The saturation field of the spin-(1, ½) Heisenberg cross-coupled ladder

Each cell n ∈ ℤ has spins aₙ and bₙ of lengths 1 and ½ (ħ = 1), and

H = H₀ − h Sᶻ_total, with H₀ = Σₙ [aₙ·aₙ₊₁ + bₙ·bₙ₊₁ + 2 aₙ·bₙ + aₙ·bₙ₊₁ + bₙ·aₙ₊₁].

Bracket h_sat, the least h at which the polarized state is a ground state.

Upper bounds are rounded up, after adding a tiny safety margin.

The polarized state has ⟨H₀⟩ = 1 + 1/4 + 2 × 1/2 + 2 × 1/2 = 3.25 per cell. A magnon (one spin lowered by a step) of momentum k costs an eigenvalue of h + T, where the Hermitian matrix T has

T_aa = −4 + 2 cos k, T_bb = −5 + cos k, T_ab = √2 (1 + cos k).

With u = cos k, det(h + T) = (h − 6)(h + 3u − 3). The largest root in h is the same at every k (a flat band). Below it a magnon lowers the energy, so h_sat ≥ h₁ = 6.

For each spin let ν = s − Sᶻ and β = S⁺/√(2s). Then, summing the quadratic form over sites, H = const + β†(h + T)β + V, with

V = Σₙ [ν(aₙ)ν(aₙ₊₁) + ν(bₙ)ν(bₙ₊₁) + 2 ν(aₙ)ν(bₙ) + ν(aₙ)ν(bₙ₊₁) + ν(bₙ)ν(aₙ₊₁) + (h − 4) ν(aₙ)(ν(aₙ) − 1)/2].

Every part is nonnegative at h₁, so h_sat = h₁ exactly.

For comparison, H is the sum of the translates of

K = a₁·a₂ + b₁·b₂ + a₁·b₁ + a₂·b₂ + a₁·b₂ + b₁·a₂ − h[(1/2) (aᶻ₁ + aᶻ₂ + bᶻ₁ + bᶻ₂)],

whose polarized state lies below all its states with 1, 2, 3 and 4 magnons beyond h ≈ 6.00000, 5.000, 4.000 and 2.500 respectively (no larger number needs more than the highest of these), so h_sat ≤ 6.00001.

With coupling g on aₙ·aₙ₊₁ + bₙ·bₙ₊₁ + aₙ·bₙ₊₁ + bₙ·aₙ₊₁, the cluster a₁…b₃ confirms each h₁ as h_sat to 0.00001:

g | h₁ | reached at
0.25 | 3.75 | every k
0.5 | 4.5 | every k
1.5 | 9 | k = π
2 | 12 | k = π
3 | 18 | k = π